Ising model on the hcp lattice, with J₁, J₁′, J₃, J₄′, J₅ and h

The infinite hcp lattice consists of the integer points (x, y, z) with x − y ≡ 0 mod 3 for even z and x − y ≡ 1 mod 3 for odd z, with metric R² = x² + xy + y² + 2z². Each site has a spin σ = ±1, and H = Σ J σᵢσⱼ − Σ h σᵢ, counting each pair once, with couplings labelled by symmetry class.

class | R² | example | pairs per site
1 | 3 | (0,0,0) to (1,1,0), Δz = 0 | 3
1′ | 3 | (0,0,0) to (1,0,1), Δz = ±1 | 3
3 | 8 | (0,0,0) to (0,0,2) | 1
4′ | 9 | (0,0,0) to (3,0,0), Δz = 0 | 3
5 | 11 | (0,0,0) to (1,1,2) | 6

Bound the ground-state energy per site, E₀, for (J₁, J₁′, J₃, J₄′, J₅, h) = (8, −9, −2, −1, 2, 1), (3, 3, 1, 1, 1, 21), (10, 7, 4, −1, 2, 7) and (6, 2, −1, 1, −1, 8).

With spatial averages M = ⟨σ⟩ and C = ⟨σᵢσⱼ⟩, the energy per site is E = 3J₁C₁ + 3J₁′C₁′ + J₃C₃ + 3J₄′C₄′ + 6J₅C₅ − hM. An inequality that holds in every state of a small cluster can be averaged over all the cluster's symmetry images. That makes it a linear constraint on these moments in any configuration, periodic or not. Below, a, b, c, … are the values on a cluster's sites, in order, and brackets give the classes of their pairs. Each step adds a constraint that the last optimum violates, and minimizes E again. The steps were picked from a wider search, with the final certificate known.

For (8, −9, −2, −1, 2, 1), E = −M + 24C₁ − 27C₁′ − 2C₃ − 3C₄′ + 12C₅. Term by term, E ≥ −69 at the moments (M, C₁, C₁′, C₃, C₄′, C₅) = (1, −1, 1, 1, 1, −1).
On the pair a (0,0,0), b (1,1,0) [in class 1], L₁ = ⟨(1−a)(1−b)⟩ = 1 − 2M + C₁ ≥ 0. It was −2 at the last optimum; now linear programming gives E ≥ −68 at (0, −1, 1, 1, 1, −1).
On the equilateral triangle a (0,0,0), b (1,1,0), c (1,0,1) [ab in class 1; ac, bc in 1′], ⟨(a+b−c)²⟩ = 3 + 2C₁ − 4C₁′ ≥ 1, as the sum is odd, so L₂ = 1 + C₁ − 2C₁′ ≥ 0. It was −2; now E ≥ −41 at (0, −1, 0, 1, 1, −1).
On (0,0,0), (−1,2,0), (1,1,2) [ab in 1; ac, bc in 5], (a+b+c)² ≥ 1 gives L₃ = 1 + C₁ + 2C₅ ≥ 0. It was −2; now E ≥ −29 at (0, −1, 0, 1, 1, 0).
On (0,0,0), (1,1,0), (−1,2,0) [all pairs in class 1], (a+b+c)² ≥ 1 gives L₄ = 1 + 3C₁ ≥ 0. It was −2; now E ≥ −79/3 at (1/3, −1/3, 1/3, 1, 1, −1/3).
On the regular tetrahedron a (2,−1,0), b (0,0,0), c (1,1,0), d (1,0,1) [ab, ac, bc in 1; ad, bd, cd in 1′], ⟨(a+b+c−d−1)²⟩ = 5 − 4M + 6C₁ − 6C₁′ ≥ 1, so L₅ = 2 − 2M + 3C₁ − 3C₁′ ≥ 0. It was −2/3; now E ≥ −26 at (0, −1/3, 1/3, 1, 1, −1/3).
On a (0,2,−1), b (2,−1,0), c (0,0,0), d (3,0,0), e (1,1,0), f (1,0,1) [bc, bd, be, ce, de in 1; ae, bf, cf, ef in 1′; ac, df in a further class 2, with R² = 6; ab, ad in a further class 4, with R² = 9; cd in 4′; af in 5], ⟨(b+2c+e−a−d−2f+1)²⟩ = 13 + 6C₁ − 18C₁′ − 4C₄′ + 4C₅ ≥ 1, so L₆ = 6 + 3C₁ − 9C₁′ − 2C₄′ + 2C₅ ≥ 0. It was −2/3; now E ≥ −25 at (0, −1/3, 1/3, 1, 2/3, −1/3).
On a (2,−1,0), b (0,0,0), c (3,0,0), d (1,1,0), e (1,0,1), f (0,2,1), g (1,1,2) [ab, ac, ad, bd, cd, ef in 1; ae, be, de, df, eg, fg in 1′; bf, ce in 2; dg in 3; af, cf in 4; bc in 4′; ag, bg, cg in 5], ⟨(a+2b−c+d−2e−f+g)²⟩ = 13 + 10C₁ − 24C₁′ + 2C₃ − 4C₄′ + 4C₅ ≥ 1, so L₇ = 6 + 5C₁ − 12C₁′ + C₃ − 2C₄′ + 2C₅ ≥ 0. It was −2/3; now E ≥ −24 at (0, −1/3, 1/3, 1, 1/3, −1/3).
The certificate is E + 24 = (15/4)L₂ + (9/2)L₃ + (9/4)L₄ + (1/2)L₅ + (3/2)L₇ + (7/2)(1 − C₃), in which no term is negative. From above, a search of periodic cells suggests σ = −1 only where y ≡ 0, 1 mod 4 (8-site cell). Per cell 16 of 24, 8 of 24, 0 of 8, 8 of 24 and 32 of 48 pairs are antiparallel, which matches the optimum, so E₀ = −24.
Relative to the ordering energy (a uniformly random configuration’s energy minus this one’s), 24, the gap went 188%, 183%, 71%, 21%, 9.7%, 8.3%, 4.2%, 0, and dropping one constraint reopens it to 6.9% (L₂), 25% (L₃), 19% (L₄), 1.4% (L₅) or 4.2% (L₇). As C₅ = −1/3 + (1/2)L₃ − (1/6)L₄, any configuration within ε of E₀ has −1/3 − (2/27)ε ≤ C₅ ≤ −1/3 + (1/9)ε.

For (3, 3, 1, 1, 1, 21), E = −21M + 9C₁ + 9C₁′ + C₃ + 3C₄′ + 6C₅. With L₁ to L₇, E ≥ −31 at (1, 1, −1, −1, −1, −1).
On (0,0,0), (1,1,2) [in class 5], L₈ = ⟨(1−a)(1−b)⟩ = 1 − 2M + C₅ ≥ 0. It was −2; now E ≥ −25 at (1/3, −1/3, −1, −1, −1, −1/3).
On the sites of L₅, ⟨(a+b+c+d−1)²⟩ = 5 − 8M + 6C₁ + 6C₁′ ≥ 1, so L₉ = 2 − 4M + 3C₁ + 3C₁′ ≥ 0. It was −10/3; now E ≥ −125/8 at (1/8, 1/2, −1, −1, −1, −3/4).
On the tetrahedron a (0,0,0), b (3,0,0), c (0,3,0), d (1,1,2) [ab, ac, bc in 4′; ad, bd, cd in 5], ⟨(a+b+c+d−1)²⟩ = 5 − 8M + 6C₄′ + 6C₅ ≥ 1, so L₁₀ = 2 − 4M + 3C₄′ + 3C₅ ≥ 0. It was −15/4; now E ≥ −95/8 at (1/8, 1/2, −1, −1, 1/4, −3/4).
On the tetrahedron a (0,0,0), b (3,0,0), c (2,−1,2), d (1,1,2) [cd in 1; ab in 4′; ac, ad, bc, bd in 5], ⟨(a+b+c+d−1)²⟩ = 5 − 8M + 2C₁ + 2C₄′ + 8C₅ ≥ 1, so L₁₁ = 2 − 4M + C₁ + C₄′ + 4C₅ ≥ 0. It was −3/4; now E ≥ −82/7 at (2/7, 5/7, −1, −1, 1/7, −3/7).
On (0,0,0), (0,0,2) [in class 3], L₁₂ = ⟨(1−a)(1−b)⟩ = 1 − 2M + C₃ ≥ 0. It was −4/7; now E ≥ −78/7 at (2/7, 5/7, −1, −3/7, 1/7, −3/7).
On a (2,−1,0), b (0,0,0), c (1,1,0), d (1,0,1), e (2,−1,2), f (0,0,2), g (1,1,2) [ab, ac, bc, ef, eg, fg in 1; ad, bd, cd, de, df, dg in 1′; ae, bf, cg in 3; af, ag, be, bg, ce, cf in 5], ⟨(a+b+c+2d+e+f+g−3)²⟩ = 19 − 48M + 12C₁ + 24C₁′ + 6C₃ + 12C₅ ≥ 1, so L₁₃ = 3 − 8M + 2C₁ + 4C₁′ + C₃ + 2C₅ ≥ 0. It was −22/7; now E ≥ −265/27 at (1/3, −1/3, 1/9, −1/27, −5/27, −1/27).
On the rhombus a (2,−1,0), b (0,0,0), c (3,0,0), d (1,1,0) [ab, ac, ad, bd, cd in 1; bc in 4′], ⟨(a+b+c+d−1)²⟩ = 5 − 8M + 10C₁ + 2C₄′ ≥ 1, so L₁₄ = 2 − 4M + 5C₁ + C₄′ ≥ 0. It was −32/27; now E ≥ −19/2 at (1/2, 0, 0, 1, 0, 0).
The certificate is E + 19/2 = (3/2)L₉ + (3/4)L₁₀ + (3/8)L₁₁ + (9/8)L₁₃ + (3/8)L₁₄ + (1/8)(1 − C₃). Take σ = −1 only at (0,0,0), (0,2,1), with periods (0,0,2), (2,2,0), (−2,4,0) (8-site cell, D0₁₉ order). Per cell 12 of 24, 12 of 24, 0 of 8, 12 of 24 and 24 of 48 pairs are antiparallel, which matches the optimum, so E₀ = −19/2.
Relative to the ordering energy, 19/2, the gap went 226%, 163%, 64%, 25%, 23%, 17%, 3.3%, 0, and dropping one constraint reopens it to 21% (L₉), 19% (L₁₀), 3.3% (L₁₁), 17% (L₁₃) or 3.3% (L₁₄). For general couplings the multipliers are (2J₁ + 4J₁′ + 2J₄′ + 4J₅ − h)/2 on L₉, (J₁′ + 5J₄′ − J₁ − 2J₅)/4 on L₁₀, (9J₁ + 3J₁′ − 9J₄′ + 42J₅ − 3h)/16 on L₁₁, (3h − 6J₁ − 6J₁′ − 6J₄′ − 12J₅)/8 on L₁₃, (3J₁ − 15J₁′ − 3J₄′ − 18J₅ + 3h)/16 on L₁₄ and (3h − 6J₁ − 6J₁′ − 8J₃ − 6J₄′ − 12J₅)/8 on (1 − C₃). Varying h alone, the proof holds for 62/3 ≤ h ≤ 23.

For (10, 7, 4, −1, 2, 7), E = −7M + 30C₁ + 21C₁′ + 4C₃ − 3C₄′ + 12C₅. With L₁ to L₁₄, E ≥ −77/2 at (−1/2, −1/3, −1, −1, 1, −1/3).
On the sites of L₂, (a+b+c)² ≥ 1 gives L₁₅ = 1 + C₁ + 2C₁′ ≥ 0. It was −4/3; now E ≥ −329/12 at (−1/12, −1/3, −1/3, −1, 1, −1/3).
On (0,0,0), (1,1,0), (0,0,2) [ab in 1; ac in 3; bc in 5], (a+b+c)² ≥ 1 gives L₁₆ = 1 + C₁ + C₃ + C₅ ≥ 0. It was −2/3; now E ≥ −76/3 at (0, −1/3, −1/3, −1/3, 1, −1/3).
On the sites of L₁₃, ⟨(a+b+c+d+e+f+g)²⟩ = 7 + 12C₁ + 12C₁′ + 6C₃ + 12C₅ ≥ 1, so L₁₇ = 1 + 2C₁ + 2C₁′ + C₃ + 2C₅ ≥ 0. It was −4/3; now E ≥ −20 at (0, −1/3, −1/3, 1, 1, −1/3).
On a (2,−1,0), b (1,1,0), c (−1,2,0), d (2,2,0), e (1,0,1), f (2,1,1), g (0,2,1), k (0,0,2), l (3,0,2), m (1,1,2), o (0,3,2), add these lines, whose means follow the arrows:
  −2(a + c + d + k + l + o) − 4(b + e + f + g + m) → −32M
  6(ef + eg + fg) + 3(ab + bc + bd + km + lm + mo) → 36C₁
  8(ae + cg + df + ek + fl + go) + 6(be + bf + bg + em + fm + gm) → 84C₁′
  6bm → 6C₃
  −4(ac + ad + cd + kl + ko + lo) → −24C₄′
  3(al + am + bk + bl + bo + ck + cm + dm + do) + ak + co + dl → 30C₅
Over 2¹¹ states the least sum is −52, so L₁₈ = 26 − 16M + 18C₁ + 42C₁′ + 3C₃ − 12C₄′ + 15C₅ ≥ 0. It was −8; now E ≥ −18 at (0, −1/3, −1/3, 1, 1/3, −1/3).
The certificate is E + 18 = 5L₄ + (3/4)L₉ + (33/8)L₁₇ + (1/4)L₁₈ + (7/8)(1 − C₃). Take σ = −1 only where y + 2z ≡ 0, 1 mod 4 (8-site cell). Per cell 16 of 24, 16 of 24, 0 of 8, 8 of 24 and 32 of 48 pairs are antiparallel, which matches the optimum, so E₀ = −18.
Relative to the ordering energy, 18, the gap went 114%, 52%, 41%, 11%, 0, and dropping one constraint reopens it to 42% (L₄), 2.1% (L₉), 24% (L₁₇) or 11% (L₁₈). The simpler choice of σ = −1 only where x + y ≡ 0 mod 2 (4-site cell, B19 order) has moments (0, −1/3, −1/3, 1, −1/3, −1/3), so the certificate's nonzero term is L₁₈ = 8, and it lies (1/4)·8 = 2 above the lower bound.

For (6, 2, −1, 1, −1, 8), E = −8M + 18C₁ + 6C₁′ − C₃ + 3C₄′ − 6C₅. With L₁ to L₁₈, E ≥ −50/3 at (−1/6, −1/3, −1/3, 1, −1, 1).
On a (2,−1,0), b (0,0,0), c (3,0,0), d (1,1,0), e (−1,2,0), f (2,2,0), g (0,3,0), k (2,−1,2), l (0,0,2), m (3,0,2), o (1,1,2), p (−1,2,2), r (2,2,2), s (0,3,2), add:
  −3(a + b + c + e + f + g + k + l + m + p + r + s) − 6(d + o) → −48M
  6(ad + bd + cd + de + df + dg + ko + lo + mo + op + or + os) + 3(ab + ac + be + cf + eg + fg + kl + km + lp + mr + ps + rs) → 108C₁
  −2(ak + bl + cm + ep + fr + gs) − 8do → −20C₃
  2(ae + af + bc + bg + cg + ef + kp + kr + lm + ls + ms + pr) → 24C₄′
  −2(al + am + bk + bp + ck + cr + el + es + fm + fs + gp + gr) − 3(ao + bo + co + dk + dl + dm + dp + dr + ds + eo + fo + go) → −60C₅
Over 2¹⁴ states the least sum is −44, so L₁₉ = 11 − 12M + 27C₁ − 5C₃ + 6C₄′ − 15C₅ ≥ 0. It was −22; now E ≥ −19/2 at (0, −1/3, −1/3, −1, 1/2, 2/3).
On the triangular bipyramid a (1,0,−1), b (2,−1,0), c (0,0,0), d (1,1,0), e (1,0,1) [bc, bd, cd in 1; ab, ac, ad, be, ce, de in 1′; ae in 3], ⟨(a+b+c+d+e)²⟩ = 5 + 6C₁ + 12C₁′ + 2C₃ ≥ 1, so L₂₀ = 2 + 3C₁ + 6C₁′ + C₃ ≥ 0. It was −2; now E ≥ −204/25 at (1/5, −1/3, −1/15, −3/5, 7/15, 9/25).
On a (1,0,−1), b (2,1,−1), c (0,2,−1), d (2,−1,0), e (0,0,0), f (3,0,0), g (1,1,0), k (−1,2,0), l (2,2,0), m (0,3,0), o (3,−1,1), p (1,0,1), r (−1,1,1), s (2,1,1), t (0,2,1), u (1,3,1), add:
  −(d + e + f + k + l + m + o + r + u) − 2g − 3(p + s + t) → −20M
  4(ps + pt + st) + 2(de + fl + km + op + os + pr + rt + su + tu) + ab + ac + bc + dg + eg + fg + gk + gl + gm → 39C₁
  ad + ae + ag + bf + bg + bl + cg + ck + cm + dp + ep + fs + gp + gs + gt + kt + ls + mt → 18C₁′
  −(ap + bs + ct) → −3C₃
  ot + pu + rs → 3C₄′
  −(ao + ar + as + at + bo + bp + bt + bu + cp + cr + cs + cu) → −12C₅
Over 2¹⁶ states the least sum is −19, so L₂₁ = 19 − 20M + 39C₁ + 18C₁′ − 3C₃ + 3C₄′ − 12C₅ ≥ 0. It was −8/25; now E ≥ −220/27 at (5/27, −1/3, −5/81, −17/27, 11/27, 29/81).
On a cluster of 16 sites, optimized weights (not listed), checked on all 2¹⁶ states, give L₂₂ = 74 − 82M + 183C₁ − 25C₃ + 33C₄′ − 81C₅ ≥ 0. It was −2; now E ≥ −1936/239 at (38/239, −223/717, −103/717, −49/239, 137/717, 137/717).
The certificate is E + 1936/239 = (8/239)L₉ + (147/239)L₁₄ + (60/239)L₁₉ + (223/239)L₂₀ + (4/239)L₂₁ + (6/239)L₂₂. Take σ = −1 only where x + y ≡ 0 mod 2 (4-site cell, B19 order). Per cell 8 of 12, 8 of 12, 0 of 4, 8 of 12 and 16 of 24 pairs are antiparallel, and the moments are (0, −1/3, −1/3, 1, −1/3, −1/3), so −1936/239 ≤ E₀ ≤ −8. The gap, (6/239)·4 = 24/239, comes from L₂₂ = 4. The search did not close it.
Relative to the ordering energy, 8, the gap went 108%, 19%, 2.0%, 1.9%, 1.3%, and dropping one constraint widens it to 4.8% (L₁₄), 5.0% (L₁₉), 17% (L₂₀) or 1.9% (L₂₂). Dropping another loses only 0.052% (L₉) or 0.043% (L₂₁) of that energy. The simpler choice of σ = −1 only where z ≡ 1 mod 2 (2-site cell) has moments (0, 1, −1, 1, 1, 1), so the certificate's nonzero terms are L₉ = 2, L₁₄ = 8, L₁₉ = 24, L₂₁ = 28 and L₂₂ = 184, and it lies (8/239)·2 + (147/239)·8 + (60/239)·24 + (4/239)·28 + (6/239)·184 = 3848/239 above the lower bound.

The searches whose results were kept took 4 s.